Which orbitals give the best lower bound from a few operators: one B=C bond and one empty orbital of the molecule B=C with its B–C bond stretched to 1.60 Å

The molecule CH₃B (SMILES B=C), with its B–C bond stretched from 1.38 to 1.60 Å. It lies in the yz plane. We keep 4 electrons in 5 localized RHF/6-31G* orbitals, and freeze the other 10. Filled in the mean field: 1 = σ(B–C), 2 = πx(B–C). Empty: 3 = py(B), 4 = πx*(B–C), 5 = σ*(B–C).

Let a_p and b_p remove an up and a down electron from orbital p, and E_pq = a_p†a_q + b_p†b_q. Then H = Σ h_pq E_pq + ½ Σ (pq|rs) (E_pq E_rs − δ_qr E_ps) is defined by these rounded integrals, with h_pq = h_qp and (pq|rs) = (qp|rs) = (rs|pq). Any others are set to zero. That can drop small repulsion integrals. With that and the rounding, this H is only a model of the active space. Energies are in millihartree.
h11 = −2151, h22 = −1533, h33 = −1309, h44 = −1333, h55 = −1268, h15 = 107, h24 = 105
(11|11) = 639, (11|22) = 448, (11|33) = 412, (11|44) = 439, (11|55) = 596, (22|22) = 404, (22|33) = 333, (22|44) = 400, (22|55) = 443, (33|33) = 485, (33|44) = 375, (33|55) = 413, (44|44) = 427, (44|55) = 452, (55|55) = 599
(12|12) = 58, (13|13) = 33, (14|14) = 23, (15|15) = 134, (23|23) = 10, (24|24) = 121, (25|25) = 26, (34|34) = 16, (35|35) = 35, (45|45) = 38
(11|15) = −39, (11|24) = −30, (22|15) = −34, (22|24) = −45, (33|15) = 73, (33|24) = 73, (44|15) = −11, (44|24) = −12, (55|15) = −49, (55|24) = −37
(12|45) = 42, (13|35) = 32, (14|25) = 24, (14|45) = 3, (15|24) = 96, (23|34) = 12

E₀ is the lowest energy of this finite-basis H for 4 electrons with total spin 0. ⟨H⟩ is linear in the moments γ_pq = ⟨E_pq⟩ and Γ(pq|rs) = ⟨E_pq E_rs⟩ − δ_qr γ_ps, the spin-free one- and two-electron reduced density matrices (RDMs). As H is real, we can take the state to be real, with γ_pq = γ_qp and Γ(pq|rs) = Γ(rs|pq) = Γ(qp|sr). Minimizing ⟨H⟩ over all values of the moments that meet a chosen set of necessary conditions is a semidefinite program, and gives a lower bound (the variational 2-RDM method, or bootstrap).

Our operators are the excitations E_pq, the triplet excitations M_pq = √6 b_p†a_q, the singlet pairs S_pq = b_q a_p + b_p a_q, the triplet pairs T_pq = √6 a_q a_p, the hole pairs S† and T†, and c_p = √2 a_p and c†. The square roots only clear fractions. Averaging a state over all directions of its spin leaves γ and Γ unchanged, so we always do so, for trial states too. Then γ and Γ determine the averages of our operators' products. Normal ordering gives
⟨E_pq†E_rs⟩ = δ_pr γ_qs + Γ(qp|rs)
⟨M_pq†M_rs⟩ = 3δ_pr γ_qs − Γ(qp|rs) − 2Γ(qs|rp)
⟨S_pq†S_rs⟩ = Γ(pr|qs) + Γ(ps|qr)
For holes, add 2δ_pq w_rs + 2δ_rs w_pq − δ_ps w_rq − δ_rq w_ps to each Γ(pq|rs), where w = δ − γ.

The N-representability conditions that we impose are:
- Sum rules, two for the number of electrons and one for the total spin: Σ γ_pp = 4, Σ_r Γ(pq|rr) = 3γ_pq and Σ_r Γ(pr|rq) = 0.
- Box bounds: 0 ≤ γ_pp ≤ 2, 0 ≤ Γ(pp|qq) ≤ 4, and any other γ is within ±1 and Γ within ±2.
- ⟨A†A⟩ ≥ 0 for each single operator A above.
- The square O†O has ⟨O†O⟩ ≥ 0 for every real combination O of the operators in a chosen basis, so that their moment matrix ⟨A†B⟩ is positive semidefinite. It has a block for each type of operator, and the constant 1 counts as type E. Complete blocks give the P (S, T), Q (S†, T†) and G (E, M) conditions.

This H is small enough to diagonalize, so we do that first. To make a trial state, we take the main kets of the exact lowest state, and optimize and round their amplitudes. This trial state, which we don't normalize, gives an upper bound. In its kets, pq creates the singlet pair a_p†b_q† + a_q†b_p†, and pp creates a_p†b_p†.
ψ = 200|11 22⟩ − 45|11 44⟩ − 14|22 55⟩ + 7|12 45⟩ − 6|15 24⟩ + 5|11 24⟩ − 5|22 33⟩ + 5|44 55⟩ − 4|11 55⟩ − 3|22 44⟩
Its energy is U ≈ −4705.068, and its correlation energy, counted from its first ket, is 56. The orbitals hold 1.98, 1.89, 0.00, 0.11 and 0.02 electrons. By the gap we mean U minus the lower bound, and by a gain or loss a rise or fall of the lower bound. We also solve with complete blocks beforehand, and use that bound and E₀ to judge our progress and decide when to stop.

We start with these operators in the basis:
Complete blocks: S, T
The bound is then −4891.1.

A complete block is the same condition in any orbitals, but a few operators are not, and nor are the box bounds. We add up to 12 operators in these orbitals, and then start again in atom-centred orbitals that span the same space. To set that budget, we made a first run in each set of orbitals, not shown here. Each could go past 12 operators while its gap was still large, but had to stop once it had 24 or more. They added 12 and 17 respectively. We took the smallest number, but at least 12. At each step we look for single operators or small groups that would rule out the current minimizer, and shortlist them, mainly by cheap estimates that use ψ. We try each candidate by solving again, and keep the one that raises the bound most per operator. Those that we show or work through are picked afterwards: the winner, and a sample that favours large gains and violations. Choices are made before rounding, and ties or very near ties are broken arbitrarily. Gains, losses and computed bounds follow from the rounded gaps, so a very small gain or loss shows as zero. Moments, matrix entries, weights and other diagnostics are each rounded from unrounded values, so they can disagree in the last digits, or show as zero when small. Numbers are computed in floating point unless they are called proved. Proved bounds are rounded outwards, and the windows between them come from the printed numbers, as do percentages. By the minimizer we mean the optimal moments, taken near their analytic centre if they aren't unique.

The dual solution is a certificate: it writes ⟨H⟩ as the bound plus nonnegative terms, such as weighted squares. A term's slack is its value in ψ, so the slacks add up to the gap and show where the bound, or ψ, falls short. In a tight certificate, an operator's square can therefore have a large weight only if the operator nearly annihilates ψ. A certificate's split into squares isn't unique, so squares that we quote in different places can come from different splits. If a square averages to −v at the minimizer, forcing it up to zero should raise the bound by about kv²/2, where k is its stiffness. A new operator often gains more than that, since it allows other squares too. One extra solve gives the stiffness of every square: 1/k = gᵀ(∇²Φ)⁻¹g, where g is the gradient of that average with respect to the independent moments, and Φ = −μ Σ log det is the interior-point solver's barrier, summed over the blocks and scalar inequalities, at the central path's point with μ = gap/200.

Step 1. The gap is 186.0. We try 22 candidates, and show 8.
Slack in each block or other part of the certificate, leaving out any that rounds to zero: single operators 2, S 132, T 52.
Terms with most slack, taking at most one from each block: the square of S11 + 0.9 S55 + 0.85 S22 + 0.24 S44 + … with weight 18 has 104; the square of T45 − 0.23 T12 + 0.09 T25 − 0.08 T14 with weight 157 has 36.
(a) The minimizer has Γ(12|12) = −1.89 (0.01 in ψ; coefficient 58 in ⟨H⟩, counting every term with this moment), γ11 = 1.90, γ22 = 1.89, Γ(11|11) = 1.90 and Γ(22|22) = 1.88. For O = S11† + S22†,
⟨O†O⟩ = [4 − 4γ11 + 2Γ(11|11)] + [4 − 4γ22 + 2Γ(22|22)] + 4Γ(12|12) = 0.20 + 0.20 − 7.56 = −7.16, against 0.25 in ψ.
Adding S11† and S22† would give the enlarged matrix the lowest eigenvalue −3.6, whose eigenvector's square has stiffness 73, which suggests a gain of 473, except that a gain can't exceed the gap. They gain 82.7.
(b) The minimizer has Γ(15|24) = −0.87 (−0.18 in ψ; coefficient 192 in ⟨H⟩), γ55 = 0.10, Γ(15|15) = −0.43, Γ(15|42) = −0.01, Γ(15|51) = 0.00 and Γ(24|42) = 0.00. For O = E15 + 0.4 E42 + 0.2 E51,
⟨O†O⟩ = [γ55 + Γ(15|51)] + 0.16[γ22 + Γ(24|42)] + 0.04[γ11 + Γ(15|51)] + 0.8Γ(15|24) + 0.4Γ(15|15) + 0.16Γ(15|42) = 0.10 + 0.30 + 0.08 − 0.70 − 0.17 + 0.00 = −0.39, against 0.22 in ψ.
Adding E15, E42 and E51 would give eigenvalue −0.33 and stiffness 860, so we expect 47. They gain 56.9.
(c) The minimizer has Γ(12|21) = −1.89. For O = E12 + E21,
⟨O†O⟩ = [γ22 + Γ(12|21)] + [γ11 + Γ(12|21)] + 2Γ(12|12) = 0.00 + 0.01 − 3.78 = −3.77, against 0.16 in ψ.
Adding E12 and E21 would give eigenvalue −1.9 and stiffness 160, so we expect 289, except that a gain can't exceed the gap. They gain 88.4.
Gains from other candidates: E15, E24 and E42 → 59.7; E15 and E42 → 42.6; E24 and E51 → 14.0; M12 and M21 → 88.7; S22†, S44† and S55† → 7.3.
We keep M12 and M21.

Step 2. The gap is 97.3. We try 22 candidates, and show 7.
Slack by part: single operators 2, M 2, S 39, T 54.
Terms with most slack: the square of T45 − 0.24 T12 + 0.11 T25 − 0.09 T14 with weight 146 has 39; the square of S55 + 0.25 S11 + 0.22 S33 + 0.18 S44 + … with weight 132 has 16.
add | lowest eigenvector of the enlarged matrix | eigenvalue −v | eigenvector's square in ψ | k | kv²/2 | gain
E15, E24, E42 | 0.8 E15 + 0.4 E24 + 0.4 E42 | −0.40 | 0.14 | 590 | 47 | 60.4
E15, E42 | 0.9 E15 + 0.4 E42 | −0.28 | 0.19 | 800 | 31 | 37.5
E15, E42, E51 | 0.9 E15 + 0.4 E42 + 0.2 E51 | −0.36 | 0.20 | 730 | 47 | 54.9
M14, M52 | 0.7 M12 + 0.7 M14 − 0.2 M52 − 0.03 M21 | −0.28 | 0.16 | 25 | 1.0 | 1.0
M25, M41 | 0.7 M25 − 0.6 M21 − 0.3 M41 − 0.03 M12 | −0.22 | 0.32 | 25 | 0.6 | 1.2
M45 | 0.8 M45 + 0.4 M12 − 0.4 M21 | −0.024 | 0.11 | 300 | 0.1 | 0.4
S11†, S15†, S55† | 0.7 S15† − 0.7 S11† − 0.2 S55† | −0.20 | 0.076 | 63 | 1.3 | 1.2
We keep E15, E24 and E42. The new certificate has E42 in the square of E15 + 0.42 E24 + 0.28 E42, with weight 228, and its cross terms with E42 supply 129 of the coefficient 192 of Γ(15|24) in ⟨H⟩.

Step 3. The gap is 36.9. We try 22 candidates, and show 8.
Slack by part: single operators 3.2, E 9.0, M 2.1, S 18.8, T 3.8.
Terms with most slack: the square of S55 + 0.27 S33 + 0.23 S11 + 0.17 S44 + … with weight 145 has 12; the square of E15 + 0.42 E24 + 0.28 E42 with weight 228 has 9; the square of T45 − 0.98 T25 − 0.68 T14 − 0.14 T12 with weight 21 has 2.9.
(a) The minimizer has Γ(15|24) = −0.35 (−0.18 in ψ; coefficient 192 in ⟨H⟩) and Γ(15|15) = −0.37 (−0.14 in ψ; coefficient 134 in ⟨H⟩). For A = E15, B = E24, C = E42 and D = E51,
⟨A†A⟩ = γ55 + Γ(15|51) = 0.08
⟨A†B⟩ = Γ(15|42) = 0.053, ⟨B†B⟩ = γ44 + Γ(24|42) = 0.10
⟨A†C⟩ = Γ(15|24) = −0.35, ⟨B†C⟩ = Γ(24|24) = −0.34, ⟨C†C⟩ = γ22 + Γ(24|42) = 1.74
⟨A†D⟩ = Γ(15|15) = −0.37, ⟨B†D⟩ = Γ(15|24) = −0.35, ⟨C†D⟩ = Γ(15|42) = 0.05, ⟨D†D⟩ = γ11 + Γ(15|51) = 1.93
So O = A + 0.8B + 0.3C + 0.3D has ⟨O†O⟩ = −0.20, against 0.058 in ψ.
Adding E51 would give eigenvalue −0.11 and stiffness 2800, so we expect 17. It gains 19.1.
(b) The minimizer has Γ(11|24) = −0.19 (0.07 in ψ; coefficient −60 in ⟨H⟩), γ11 = 1.93 (1.98 in ψ), γ44 = 0.09, Γ(11|11) = 1.93, Γ(12|41) = −0.06, Γ(22|44) = 0.01 and Γ(24|42) = 0.01. For O = M11 − 0.7 M24,
⟨O†O⟩ = [3γ11 − 3Γ(11|11)] + 0.49[3γ44 − 2Γ(22|44) − Γ(24|42)] + 1.4[Γ(11|24) + 2Γ(12|41)] = 0.00 + 0.12 − 0.43 = −0.31, against 0.18 in ψ.
Adding M11 and M24 would give eigenvalue −0.21 and stiffness 13, so we expect 0.3. They gain 0.4, though neither helps alone. The new minimizer satisfies this square mainly by moving Γ(11|24) from −0.19 to 0.04.
Gains from other candidates: E11 → 0.3; E33 and E51 → 20.0; M11, M22 and M24 → 0.6; M14 → 0.4; M22, M24 and M42 → 0.5; S12† and S14† → 0.4.
We keep E51, which moves an electron from σ(B–C) to σ*(B–C).

Step 4. The gap is 17.82. We try 22 candidates.
Slack by part: single operators 1.7, E 1.4, M 2.2, S 9.5, T 3.0.
Terms with most slack: the square of S33 + 0.94 S55 − 0.73 S24 + 0.67 S44 + … with weight 31 has 3.8; the square of M12 − 0.37 M21 with weight 22 has 2.2; the square of T25 + 0.42 T14 − 0.26 T45 + 0.04 T12 with weight 62 has 1.7.
As a check, we then solve for each operator not yet in block E, with these gains: the constant → 0.23; E11 → 0.52; E12 → 0.00; E13 → 0.00; E14 → 0.00; E21 → 0.00; E22 → 0.14; E23 → 0.00; E25 → 0.00; E31 → 0.00; E32 → 0.00; E33 → 0.95; E34 → 0.00; E35 → 0.00; E41 → 0.00; E43 → 0.00; E44 → 0.47; E45 → 0.00; E52 → 0.00; E53 → 0.00; E54 → 0.00; E55 → 0.00.
And for each not yet in block M: M11 → 0.00; M13 → 0.00; M14 → 1.25; M15 → 0.00; M22 → 0.00; M23 → 0.00; M24 → 0.00; M25 → 0.52; M31 → 0.00; M32 → 0.00; M33 → 0.00; M34 → 0.00; M35 → 0.00; M41 → 0.41; M42 → 0.00; M43 → 0.00; M44 → 0.00; M45 → 0.49; M51 → 0.00; M52 → 0.09; M53 → 0.00; M54 → 0.31; M55 → 0.00.
The best of these is also the best of our candidates. We keep M14, which moves an electron from πx*(B–C) to σ(B–C) and flips its spin. Since M14 puts an electron into the nearly full σ(B–C), it nearly annihilates ψ, and its square averages to only 0.028 there. The new certificate has M14 in the square of M12 − 0.34 M21 − 0.06 M14, with weight 24.

Step 5. The gap is 16.57. We try 22 candidates, and show 10.
add | eigenvector | −v | in ψ | k | kv²/2 | gain
E12, E25, E54 | 0.8 E12 + 0.6 E25 + 0.3 E54 | −0.085 | 0.0033 | 220 | 0.79 | 2.66
E21, E25 | 0.9 E25 + 0.4 E21 | −0.038 | 0.023 | 710 | 0.51 | 0.62
E33 | 0.8 E15 + 0.5 E33 + 0.3 E24 + 0.2 E42 + … | −0.10 | 0.010 | 330 | 1.7 | 1.61
M11, M15 | 0.8 M11 + 0.6 M15 | −0.12 | 0.036 | 39 | 0.28 | 0.31
M11, M15, M22 | 0.7 M11 + 0.6 M15 − 0.3 M22 | −0.16 | 0.051 | 25 | 0.32 | 0.41
M25 | 0.7 M12 − 0.6 M25 − 0.3 M21 + 0.03 M14 | −0.21 | 0.059 | 25 | 0.55 | 0.30
M45 | 0.7 M12 − 0.4 M45 − 0.4 M14 − 0.3 M21 | −0.017 | 0.048 | 510 | 0.07 | 0.20
M52 | 0.8 M12 − 0.6 M14 − 0.3 M21 + 0.06 M52 | −0.0070 | 0.061 | 650 | 0.02 | 0.04
S11†, S15†, S55† | 0.7 S15† − 0.7 S11† − 0.09 S55† | −0.11 | 0.016 | 93 | 0.56 | 0.49
S12†, S45† | S12† + 0.1 S45† | −0.027 | 0.0011 | 2600 | 0.95 | 0.99
We keep E33, which counts the electrons in py(B). The new certificate has E33 in the square of E15 + 0.34 E24 + 0.2 E42 + 0.18 E33 + 0.13 E51, with weight 286, and its cross terms with E33 supply 118 of the coefficient 146 of Γ(15|33) in ⟨H⟩.

In tables, O combines the new operators, and perhaps some already in the basis, so that its square has a negative average at the minimizer.

Steps 6 to 8, showing only what we keep:
step | gap | add | O | ⟨O†O⟩ | in ψ | gain
6 | 14.96 | E44 | E15 + 0.2 E44 + 0.1 E42 + 0.1 E51 | −0.010 | 0.010 | 1.57
7 | 13.39 | E11 | E15 + 0.8 E24 + 0.3 E42 + 0.2 E51 − 0.1 E11 | −0.025 | 0.039 | 1.22
8 | 12.17 | E12, E54 | E12 + 0.6 E54 | −0.041 | 0.0046 | 1.99

With 12 operators added, the bound is −4715.25 and the gap is 10.18.

The sum-of-squares certificate for the conditions that we chose, rounded to rational numbers and verified in exact arithmetic, proves E₀ ≥ −4715.25. These are some of its main squares:
weight | operator | slack
338 | E15 + 0.28 E24 + 0.18 E33 + 0.16 E42 + … | 0.7
133 | S55 + 0.1 S11 + 0.07 S44 + 0.07 S33 + … | 0.6
65 | E24 + 0.23 E42 + 0.09 E51 + 0.07 E44 + … | 0.3
To see why E15 and E42 go together, note that E15|15 24⟩ = 2 E42|11 22⟩ and E15|12 45⟩ = −E42|11 22⟩. In ψ, |15 24⟩, |12 45⟩ and |11 22⟩ have amplitudes −6, 7 and 200, so they cancel in E15 + 0.095 E42. Its square averages to 0.010 in ψ, against 0.027 for E15 alone.
Note that S55|22 55⟩ = S11|11 22⟩. These kets have amplitudes −14 and 200 in ψ, so they cancel in S55 + 0.07 S11. Its square averages to 0.0018 in ψ, against 0.022 for S55 alone.
Note that E24|11 44⟩ = E42|11 22⟩. These kets have amplitudes −45 and 200 in ψ, so they cancel in E24 + 0.23 E42. Its square averages to 0.020 in ψ, against 0.11 for E24 alone.

With the trial state, we have proved −4715.25 ≤ E₀ ≤ −4705.06, a window of 10.19, or 18% of ψ's correlation energy. Our earlier diagonalization gave E₀ ≈ −4705.34, so the lower bound is off by 9.91 and the upper by 0.28.

Now take atom-centred orbitals. In terms of the first set of orbitals χ, they are:
1 = sp(B→C) ≈ 0.69χ1 + 0.72χ5
2 = sp(C→B) ≈ 0.72χ1 − 0.69χ5
3 = px(B) ≈ 0.65χ2 + 0.76χ4
4 = px(C) ≈ 0.76χ2 − 0.65χ4
5 = py(B) ≈ χ3
The integrals are rounded afresh, so E₀ may change a little:
h11 = −1580, h22 = −1838, h33 = −1313, h44 = −1553, h55 = −1309, h12 = −436, h34 = −82
(11|11) = 651, (11|22) = 475, (11|33) = 486, (11|44) = 360, (11|55) = 486, (22|22) = 830, (22|33) = 339, (22|44) = 598, (22|55) = 339, (33|33) = 477, (33|44) = 284, (33|55) = 430, (44|44) = 586, (44|55) = 279, (55|55) = 485
(12|12) = 12, (13|13) = 70, (14|14) = 4, (15|15) = 66, (23|23) = 2, (24|24) = 69, (25|25) = 2, (34|34) = 6, (35|35) = 25
(11|12) = 19, (11|34) = −2, (22|12) = −3, (22|34) = −10, (33|12) = 5, (33|34) = −8, (44|12) = −11, (44|34) = −13, (55|12) = 3, (55|34) = −9
(12|34) = 5, (13|14) = 9, (13|23) = 4, (13|24) = 21, (14|23) = 2, (14|24) = 5, (23|24) = 3

As before, we first diagonalize H, solve with complete blocks, and make a trial state:
ψ = 50|12 34⟩ + 45|22 34⟩ + 37|11 34⟩ + 37|11 44⟩ + 36|12 44⟩ + 29|22 33⟩ + 27|22 44⟩ + 24|12 33⟩ + 14|11 33⟩ + 5|13 24⟩ − 3|11 22⟩ − 2|34 55⟩ − 2|44 55⟩
Its energy is U ≈ −4706.785, and its correlation energy, counted from the determinant of its most occupied natural orbitals, is 56. The orbitals hold 0.94, 1.06, 0.89, 1.11 and 0.00 electrons.

With the same starting basis, the bound is −4917.0.

Step 1. The gap is 210.2. We try 22 candidates, and show 8.
Slack by part: single operators 31, S 137, T 42.
Terms with most slack: the square of S22 + 0.94 S11 + 0.82 S44 + 0.65 S34 + … with weight 15 has 103; the square of T24 − 0.73 T14 + 0.62 T13 − 0.37 T23 with weight 85 has 28.
(a) The minimizer has Γ(13|24) = −0.97 (0.01 in ψ; coefficient 42 in ⟨H⟩) and Γ(23|24) = −0.69 (−0.01 in ψ; coefficient 6 in ⟨H⟩). For A = M32, B = M14 and C = M24,
⟨A†A⟩ = 3γ22 − 2Γ(22|33) − Γ(23|32) = 1.80
⟨A†B⟩ = −2Γ(13|24) − Γ(14|23) = 2.90, ⟨B†B⟩ = 3γ44 − 2Γ(11|44) − Γ(14|41) = 1.86
⟨A†C⟩ = −3Γ(23|24) = 2.08, ⟨B†C⟩ = −2Γ(12|44) − Γ(14|42) = −0.85, ⟨C†C⟩ = 3γ44 − 2Γ(22|44) − Γ(24|42) = 2.44
So O = A − 0.9B − 0.6C has ⟨O†O⟩ = −4.4, against 1.8 in ψ.
Adding M14, M24 and M32 would give eigenvalue −2.0 and stiffness 81, so we expect 162. They gain 64.7.
(b) The minimizer has Γ(12|21) = 0.95 (0.56 in ψ; coefficient 12 in ⟨H⟩), Γ(11|22) = 0.95 (0.57 in ψ), γ11 = 0.95, γ22 = 1.05, Γ(11|11) = 0.40 and Γ(22|22) = 0.49. For O = M11 + M22,
⟨O†O⟩ = [3γ11 − 3Γ(11|11)] + [3γ22 − 3Γ(22|22)] − 2[Γ(11|22) + 2Γ(12|21)] = 1.65 + 1.68 − 5.70 = −2.37, against 0.03 in ψ.
Adding M11 and M22 would give eigenvalue −1.2 and stiffness 48, so we expect 35. They gain 23.1.
(c) The minimizer has Γ(14|23) = −0.97 (0.01 in ψ; coefficient 4 in ⟨H⟩), γ33 = 0.98, Γ(14|41) = −0.95 and Γ(23|32) = −0.96. For O = E23 + E41,
⟨O†O⟩ = [γ33 + Γ(23|32)] + [γ11 + Γ(14|41)] + 2Γ(14|23) = 0.02 + 0.00 − 1.94 = −1.92, against 0.94 in ψ.
Adding E23 and E41 would give eigenvalue −1.0 and stiffness 220, so we expect 110. They gain 44.9.
Gains from other candidates: E14 and E23 → 21.3; E14 and E32 → 36.5; M11 and M21 → 20.4; M14, M32 and M42 → 65.0; M23 and M41 → 42.0.
We keep E23 and E41.

Step 2. The gap is 165.3. We try 22 candidates, and show 7.
The off-diagonal moments that lower the minimizer's energy most, relative to ψ, are Γ(13|24) = −0.48 (0.01 in ψ; coefficient 42 in ⟨H⟩), Γ(24|24) = −0.27 (−0.01 in ψ; coefficient 69 in ⟨H⟩), Γ(13|13) = −0.20 (−0.01 in ψ; coefficient 70 in ⟨H⟩) and Γ(13|14) = −0.34 (−0.01 in ψ; coefficient 18 in ⟨H⟩).
add | eigenvector | −v | in ψ | k | kv²/2 | gain
E13 | 0.6 E41 + 0.6 E23 + 0.4 E13 | −0.23 | 0.22 | 640 | 17 | 15.4
E31 | 0.7 E41 + 0.6 E23 + 0.4 E31 | −0.19 | 0.25 | 650 | 12 | 11.7
M14, M24, M32 | 0.7 M14 − 0.6 M32 + 0.5 M24 | −2.2 | 0.62 | 66 | 160 | 39.2
M14, M32, M42 | 0.7 M32 − 0.6 M14 + 0.5 M42 | −2.2 | 0.74 | 62 | 150 | 40.7
M23, M41 | 0.7 M23 − 0.7 M41 | −1.4 | 1.1 | 95 | 93 | 29.1
M32, M41 | 0.8 M41 + 0.7 M32 | −0.83 | 0.21 | 46 | 16 | 15.8
S12†, S22†, S34† | 0.7 S22† + 0.6 S12† + 0.5 S34† | −1.2 | 0.33 | 210 | 151 | 34.0
We keep E13, which moves an electron from px(B) to sp(B→C). The operator E13 + 1.1 E23 puts an electron into the bonding combination of sp(B→C) and sp(C→B), φ1 + 1.1φ2 (where φ_p is orbital p), which already holds 1.98 electrons. So its square averages to only 0.029 in ψ, against 0.44 for E13 alone. The new certificate has E13 in the square of E23 + E41 + 0.64 E13, with weight 39.

Step 3. The gap is 149.9. We try 22 candidates, and show 9.
Terms with most slack: the square of M23 with weight 30 has 33; the square of S22 + 0.83 S44 − 0.73 S12 + 0.57 S11 + … with weight 45 has 29; the square of T24 − 0.74 T14 + 0.36 T13 − 0.21 T23 with weight 85 has 22.
add | eigenvector | −v | in ψ | k | kv²/2 | gain
E31 | 0.6 E23 + 0.6 E41 + 0.4 E31 + 0.4 E13 | −0.16 | 0.073 | 950 | 12 | 11.7
E32 | 0.6 E23 + 0.6 E41 + 0.4 E32 + 0.4 E13 | −0.17 | 0.083 | 1000 | 14 | 12.1
M14, M23 | 0.7 M23 + 0.7 M14 | −1.2 | 0.21 | 100 | 72 | 34.2
M14, M24, M32 | 0.7 M14 − 0.5 M32 + 0.5 M24 | −2.2 | 0.56 | 40 | 97 | 33.1
M14, M32, M42 | 0.7 M32 − 0.5 M14 + 0.5 M42 | −2.1 | 0.70 | 43 | 95 | 39.1
M23, M41 | 0.7 M23 − 0.7 M41 | −1.2 | 1.1 | 66 | 48 | 24.5
M32, M41 | 0.7 M41 + 0.7 M32 | −1.2 | 0.21 | 57 | 41 | 29.4
S12†, S22†, S34† | 0.7 S22† + 0.6 S12† + 0.5 S34† | −1.2 | 0.30 | 140 | 101 | 32.5
S12†, S34†, S44† | 0.7 S44† + 0.6 S34† + 0.4 S12† | −1.2 | 0.34 | 83 | 60 | 21.9
We keep M14 and M23.

Step 4. The gap is 115.7. We try 23 candidates, and show 10.
Slack by part: E 20, M 8, S 52, T 36.
Off the diagonal, the energy is lowered most by Γ(24|24) = −0.21 (−0.01 in ψ; coefficient 69 in ⟨H⟩), Γ(13|24) = −0.16 (0.01 in ψ; coefficient 42 in ⟨H⟩) and Γ(13|42) = −0.61 (−0.45 in ψ; coefficient 42 in ⟨H⟩).
add | eigenvector | −v | in ψ | k | kv²/2 | gain
E14, E24, E32 | 0.5 E41 + 0.5 E24 + 0.4 E14 + 0.4 E32 + … | −0.39 | 0.071 | 190 | 14 | 15.4
E22, E33 | 0.7 E33 − 0.7 E22 | −0.26 | 0.29 | 190 | 6.4 | 4.5
E24 | 0.6 E41 + 0.6 E24 + 0.5 E13 + 0.2 E23 | −0.10 | 0.19 | 460 | 2.3 | 3.3
E24, E32 | 0.6 E41 + 0.5 E13 + 0.5 E32 + 0.4 E24 + … | −0.29 | 0.091 | 270 | 11 | 12.4
E31 | 0.6 E41 + 0.6 E23 + 0.4 E31 + 0.3 E13 | −0.16 | 0.077 | 600 | 7.7 | 8.8
E32 | 0.6 E41 + 0.6 E23 + 0.5 E32 + 0.4 E13 | −0.17 | 0.092 | 580 | 8.4 | 9.6
M24, M32, M42 | 0.6 M32 − 0.5 M14 + 0.4 M42 − 0.4 M23 + … | −1.2 | 0.19 | 11 | 7.9 | 13.5
M31, M42 | 0.6 M23 − 0.5 M42 − 0.5 M31 + 0.4 M14 | −0.91 | 0.15 | 20 | 8.3 | 13.0
M32, M42 | 0.6 M32 − 0.5 M23 − 0.4 M14 + 0.4 M42 | −1.0 | 0.23 | 16 | 8.0 | 13.5
S12†, S22†, S44† | 0.7 S22† + 0.5 S44† + 0.5 S12† | −0.41 | 0.12 | 89 | 7.5 | 7.6
We keep E32, which moves an electron from sp(C→B) to px(B).

Steps 5 to 7, showing only what we keep:
step | gap | add | O | ⟨O†O⟩ | in ψ | gain
5 | 106.1 | E22, E33, E43, E44 | E33 − 0.9 E22 + 0.5 E43 − 0.4 E44 | −1.0 | 0.36 | 23.6
6 | 82.5 | E21 | E22 − 0.6 E21 − 0.6 E33 | −0.12 | 0.10 | 15.8
7 | 66.7 | 1 | E22 − 0.7 E21 + 0.7 E44 − 1.1 | −0.32 | 0.10 | 20.1

With 12 operators added, the bound is −4753.4 and the gap is 46.6.

The sum-of-squares certificate for the conditions that we chose, rounded to rational numbers and verified in exact arithmetic, proves E₀ ≥ −4753.5. These are some of its main squares:
weight | operator | slack
229 | E22 − 0.67 E21 + 0.47 E44 − 0.79 + … | 11.8
188 | S13 − 0.61 S23 − 0.08 S14 + … | 1.8
114 | S11 − 0.74 S12 + 0.15 S33 + 0.14 S55 + … | 2.8
The operator E22 − 1.1 E21 takes an electron from the antibonding combination of sp(C→B) and sp(B→C), φ2 − 1.1φ1, which holds only 0.02 electrons. So its square averages to only 0.069 in ψ, against 1.6 for E22 alone.

With the trial state, we have proved −4753.5 ≤ E₀ ≤ −4706.7, a window of 46.8, or 84% of ψ's correlation energy. Our earlier diagonalization gave E₀ ≈ −4707.2, so the lower bound is off by 46.3 and the upper by 0.5.

Each set of orbitals has its own trial state, and complete blocks would leave them gaps of 2.636 and 2.698. So to compare them, we give how far each gap is above that:
operators added, at most | localized orbitals | atom-centred orbitals
0 | 183.4 | 207.5
2 | 94.7 | 162.6
5 | 34.3 | 113.0
7 | 13.93 | 103.4
10 | 9.53 | 79.8
12 | 7.54 | 43.9